A sum of squares for a multi-spin Ising model in a transverse field on an infinite decorated chain of three sites per cell

Each site has a spin ½ with Pauli matrices X, Y, Z, and a string is a product of these. H is the sum of h over all shifts of the site numbers by multiples of 3. Enclose the ground-state energy per cell, e₀, for
  (a) h = −2Z₁Z₂Z₄ − Z₂Z₄Z₅Z₆ − X₁ − X₂ − 5X₃
  (b) h = 3Z₁Z₂Z₄ − Z₂Z₄Z₅Z₆ − 3X₁ − 2X₂ − 3X₃
  (c) h = −2Z₁Z₂Z₄ − 2Z₂Z₄Z₅Z₆ − 3X₁ − 4X₂ − 5X₃

Bounds are rounded outwards (lower ones down, upper ones up). Unless stated otherwise, percentages come from the rounded numbers as printed.

(a) Giving each term its own lowest eigenvalue, e₀ ≥ −10. The aim is to write the energy as a constant plus squares A†A, whose means cannot be negative. H is unchanged by shifts. Average the ground state over them, and write ≃ between operators that then have equal means. In A†A, two strings with real coefficients leave a cross term only if they commute, and a relative factor i reverses that. Take
  A₁ = 5 − 5X₅ − 2iY₄Z₅Z₇ − 3Z₁Z₂Z₅Z₇
    A₁†A₁ = 63 − 50X₅ − 30Z₁Z₂Z₅Z₇ + 20Y₄Y₅Z₇ ≃ 63 − 50X₂ − 30Z₁Z₂Z₅Z₇ + 20Y₁Y₂Z₄
  A₂ = 3 − 4Z₄Z₅Z₇ − X₅ + 2iY₄Z₅Z₇ + Z₁Z₂Z₅Z₇
    A₂†A₂ = 31 − 24Z₄Z₅Z₇ − 6X₅ + 6Z₁Z₂Z₅Z₇ − 16X₄ − 8Z₁Z₂Z₄ − 4Y₄Y₅Z₇ ≃ 31 − 32Z₁Z₂Z₄ − 6X₂ + 6Z₁Z₂Z₅Z₇ − 16X₁ − 4Y₁Y₂Z₄
  A₃ = 1 − 5Z₂Z₄Z₅Z₆ + 5iZ₂Z₄Z₅Y₆
    A₃†A₃ = 51 − 10Z₂Z₄Z₅Z₆ − 50X₆ ≃ 51 − 10Z₂Z₄Z₅Z₆ − 50X₃
Let W = A₁†A₁ + 5A₂†A₂ + 8A₃†A₃, and compare it with the energy term by term:
operator | coefficient in W | in 80h
Z₁Z₂Z₄ | 5·(−32) = −160 | −160
Z₂Z₄Z₅Z₆ | 8·(−10) = −80 | −80
X₁ | 5·(−16) = −80 | −80
X₂ | −50 + 5·(−6) = −80 | −80
X₃ | 8·(−50) = −400 | −400
Z₁Z₂Z₅Z₇ | −30 + 5·6 = 0 | 0
Y₁Y₂Z₄ | 20 + 5·(−4) = 0 | 0
1 | 63 + 5·31 + 8·51 = 626 | 0
So 80h ≃ W − 626. As ⟨W⟩ ≥ 0, e₀ ≥ −7.825.

For an upper bound, start from the state with X₁ = X₂ = X₃ = 1, repeated every three sites. With c = cos θ and s = sin θ, U = exp(iθG/2) has U†PU = cP + i·sPG if P anticommutes with G. Apply U, with all its repeats, for
  G = Z₁Y₂Z₄, c₁ = 4/5, s₁ = 3/5
Only products of the fixed strings have nonzero means in the starting state, so ⟨Z₁Z₂Z₄⟩ = s₁ = 3/5, ⟨Z₂Z₄Z₅Z₆⟩ = 0, ⟨X₁⟩ = c₁² = 16/25, ⟨X₂⟩ = c₁ = 4/5, ⟨X₃⟩ = 1. This gives ⟨h⟩ = −2·(3/5) − 16/25 − 4/5 − 5 = −7.64.

Hence −7.825 ≤ e₀ ≤ −7.64, a gap of 2.4% of the trial energy's depth below the spectrum's mean (at 0). A ring of 12 sites gives −7.729 (uncertified). Of the unrounded lower bound's slack in that ring, in shares rounded to add up, the squares in turn hold 40%, 50%, 10%.

(b) Term by term, e₀ ≥ −12. Average as before. Take
  A₁ = 3 − Z₂Z₄Z₅Z₆ − 3X₆
    A₁² = 19 − 6Z₂Z₄Z₅Z₆ − 18X₆ ≃ 19 − 6Z₂Z₄Z₅Z₆ − 18X₃
  A₂ = 10 + 3Z₁Z₂Z₄ + 4Z₄Z₅Z₇ − 9X₄
    A₂² = 206 + 60Z₁Z₂Z₄ + 80Z₄Z₅Z₇ − 180X₄ + 24Z₁Z₂Z₅Z₇ ≃ 206 + 140Z₁Z₂Z₄ − 180X₁ + 24Z₁Z₂Z₅Z₇
  A₃ = 6 + 2Z₄Z₅Z₇ − 5X₅ − Z₁Z₂Z₅Z₇
    A₃² = 66 + 24Z₄Z₅Z₇ − 60X₅ − 12Z₁Z₂Z₅Z₇ − 4Z₁Z₂Z₄ ≃ 66 + 20Z₁Z₂Z₄ − 60X₂ − 12Z₁Z₂Z₅Z₇
Let W = 10A₁² + A₂² + 2A₃²:
operator | in W | in 60h
Z₁Z₂Z₄ | 140 + 2·20 = 180 | 180
Z₂Z₄Z₅Z₆ | 10·(−6) = −60 | −60
X₁ | −180 | −180
X₂ | 2·(−60) = −120 | −120
X₃ | 10·(−18) = −180 | −180
Z₁Z₂Z₅Z₇ | 24 + 2·(−12) = 0 | 0
1 | 10·19 + 206 + 2·66 = 528 | 0
So 60h ≃ W − 528. Thus e₀ ≥ −44/5 = −8.8.

For an upper bound, start from the state with X₁ = X₂ = X₃ = 1, repeated every three sites. Apply U, with all its repeats, for
  G = Z₁Y₂Z₄, c₁ = 12/13, s₁ = −5/13
Then ⟨Z₁Z₂Z₄⟩ = s₁ = −5/13, ⟨Z₂Z₄Z₅Z₆⟩ = 0, ⟨X₁⟩ = c₁² = 144/169, ⟨X₂⟩ = c₁ = 12/13, ⟨X₃⟩ = 1. This gives ⟨h⟩ = 3·(−5/13) − 3·(144/169) − 2·(12/13) − 3 = −1446/169 ≤ −8.5562.

Hence −8.8 ≤ e₀ ≤ −8.5562, a gap of 2.8% of the trial energy's depth below the spectrum's mean (at 0). A ring of 12 sites gives −8.624. The squares hold 41%, 31%, 28%.

(c) Term by term, e₀ ≥ −16. Average as before. Take
  A₁ = 10 − 5X₄ − 5X₅ − 2iZ₁Z₂Y₄ − 3iZ₄Y₅Z₇ − 2iZ₂Z₄Z₅Y₆
    A₁†A₁ = 167 − 100X₄ − 100X₅ + 50X₄X₅ − 20Z₁Z₂Z₄ + 30Y₄Y₅Z₇ + 20Z₂Y₄Z₅Y₆ − 30Z₄Z₅Z₇ + 20Z₂Z₄Y₅Y₆ ≃ 167 − 100X₁ − 100X₂ + 50X₁X₂ − 50Z₁Z₂Z₄ + 30Y₁Y₂Z₄ + 20Z₂Y₄Z₅Y₆ + 20Z₂Z₄Y₅Y₆
  A₂ = 1 + 2X₁ − 3X₂ + iY₁Z₂Z₄ − iZ₁Y₂Z₄
    A₂†A₂ = 16 + 4X₁ − 6X₂ − 14X₁X₂ − 10Z₁Z₂Z₄ − 10Y₁Y₂Z₄
  A₃ = 10 − 4Z₂Z₄Z₅Z₆ − 10X₆ + iZ₂Y₄Z₅Z₆ + iZ₂Z₄Y₅Z₆
    A₃†A₃ = 218 − 80Z₂Z₄Z₅Z₆ − 200X₆ − 8X₄ − 8X₅ − 20Z₂Y₄Z₅Y₆ − 20Z₂Z₄Y₅Y₆ + 2X₄X₅ ≃ 218 − 80Z₂Z₄Z₅Z₆ − 200X₃ − 8X₁ − 8X₂ − 20Z₂Y₄Z₅Y₆ − 20Z₂Z₄Y₅Y₆ + 2X₁X₂
Let W = A₁†A₁ + 3A₂†A₂ + A₃†A₃:
operator | in W | in 40h
Z₁Z₂Z₄ | −50 + 3·(−10) = −80 | −80
Z₂Z₄Z₅Z₆ | −80 | −80
X₁ | −100 + 3·4 − 8 = −96 | −120
X₂ | −100 + 3·(−6) − 8 = −126 | −160
X₃ | −200 | −200
X₁X₂ | 50 + 3·(−14) + 2 = 10 | 0
Y₁Y₂Z₄ | 30 + 3·(−10) = 0 | 0
Z₂Y₄Z₅Y₆ | 20 − 20 = 0 | 0
Z₂Z₄Y₅Y₆ | 20 − 20 = 0 | 0
1 | 167 + 3·16 + 218 = 433 | 0
So 40h ≃ W − 433 − 24X₁ − 34X₂ − 10X₁X₂. As ⟨W⟩ ≥ 0 and no string's mean exceeds 1 in size, e₀ ≥ (−433 − 24 − 34 − 10)/40 = −12.525.

For an upper bound, start from the state with X₁ = X₂ = X₃ = 1, repeated every three sites. Apply U, with all its repeats, for
  G = Z₁Y₂Z₄, c₁ = 40/41, s₁ = 9/41
Then ⟨Z₁Z₂Z₄⟩ = s₁ = 9/41, ⟨Z₂Z₄Z₅Z₆⟩ = 0, ⟨X₁⟩ = c₁² = 1600/1681, ⟨X₂⟩ = c₁ = 40/41, ⟨X₃⟩ = 1. This gives ⟨h⟩ = −2·(9/41) − 3·(1600/1681) − 4·(40/41) − 5 ≤ −12.1969.

Hence −12.525 ≤ e₀ ≤ −12.1969, a gap of 2.7% of the trial energy's depth below the spectrum's mean (at 0). A ring of 12 sites gives −12.329. The squares hold 42%, 13%, 10%, and the leftover terms 35%.